The mean repulsion in the lowest ²P° level of Si¹¹⁺, from bounds on energies

Si¹¹⁺ has three electrons around a clamped point nucleus of charge Z = 14. In the continuum, H = Σᵢ(pᵢ²/2 − 14/rᵢ) + Σᵢ<ⱼ 1/rᵢⱼ hartree. The sector ²P° has spin 1/2, L = 1 and odd parity, with multiplets at E₁ ≤ E₂ ≤ …. Enclose the mean of A = Σᵢ<ⱼ 1/rᵢⱼ in the exact state at E₁.

Bounds are rounded outwards (lower ones down, upper ones up), with the last percentage rounded down. Widths and that percentage come from the printed numbers.

Let E(s) be the lowest ²P° level of H + sA. Using the exact state as a trial function for it gives E(s) ≤ E₁ + s⟨A⟩. So an upper bound on E₁ and a lower bound on E(s) confine ⟨A⟩, from below if s > 0 and from above if s < 0. With 300 Gaussians exp(−Σ aᵢⱼ rᵢ·rⱼ) times one component of a vector u, with u linear in the rᵢ, projected on ²P°, E₁ ≤ −205.724697. That state has ⟨A⟩ = 14.235, which isn't a bound. A separate calculation gives E₁ ≥ −205.725 and E₂ ≥ −195.502.

The free step is s = −1, where the sector begins with 1s²2p at −220.5. It gives ⟨A⟩ ≤ 14.776. For comparison, unscreened orbitals (1s²2p) have, in Slater integrals, F⁰(1s,1s) + 2F⁰(1s,2p) − G¹(1s,2p)/3 = (5/8 + 118/243 − 112/6561)Z ≈ 1.0935Z = 15.309.

Smaller steps need Temple's inequality, and so a lower bound ρ on the second level of H + sA. For s > 0, A ≥ 0 lets ρ stay at −195.502. For s < 0, H + sA = (1 − |s|)H + |s|(H − A), so ρ = −195.502(1 − |s|) − 220.5|s| will do. We reoptimize the Gaussians for each s, and use the form of the inequality that weights the residual by inverse kinetic energy, in ball arithmetic. The sixth column is the width of E(s)'s enclosure divided by the size of s.
s | ρ | E(s) ≤ | E(s) ≥ | ⟨A⟩ | width per step | seconds
−0.3 | −203.002 | −210.044266 | −210.044821 | ≤ 14.401 | 0.0019 | 15
−0.1 | −198.002 | −207.153675 | −207.154109 | ≤ 14.2942 | 0.0043 | 15
−0.03 | −196.252 | −206.152244 | −206.152657 | ≤ 14.2654 | 0.014 | 14
−0.01 | −195.752 | −205.867104 | −205.867506 | ≤ 14.2809 | 0.040 | 14
0.01 | −195.502 | −205.582400 | −205.582808 | ≥ 14.1889 | 0.041 | 14
0.03 | −195.502 | −205.298134 | −205.298559 | ≥ 14.2046 | 0.014 | 14
0.1 | −195.502 | −204.306654 | −204.307135 | ≥ 14.1756 | 0.0048 | 14
0.3 | −195.502 | −201.503549 | −201.504360 | ≥ 14.067 | 0.0027 | 15

The best steps are 0.03 and −0.03, so 14.2046 ≤ ⟨A⟩ ≤ 14.2654, a width of 0.43% of 14.235. At s = 0 the same inequality gives E₁ ≥ −205.725100, a width of only 4.0×10⁻⁴. The upper bounds at s = 0 and ±0.3 bend as −0.55s², so a step costs about 0.55|s| + 4.0×10⁻⁴/|s|. That is least at |s| = 0.027, where the two sides add up to 0.059, against the actual 0.061.

With −205.725 ≤ E₁ ≤ −205.724697, the virial theorem 2E₁ = ⟨A⟩ − 14⟨Σ1/rᵢ⟩ puts ⟨Σ1/rᵢ⟩ in [30.4038, 30.4083], against 31.50 without repulsion. By Jensen's inequality the mean distance between two electrons is at least 3/14.2654 ≥ 0.210, and the trial state's is 0.340. The unscreened 15.309 is at least 7.3% too high.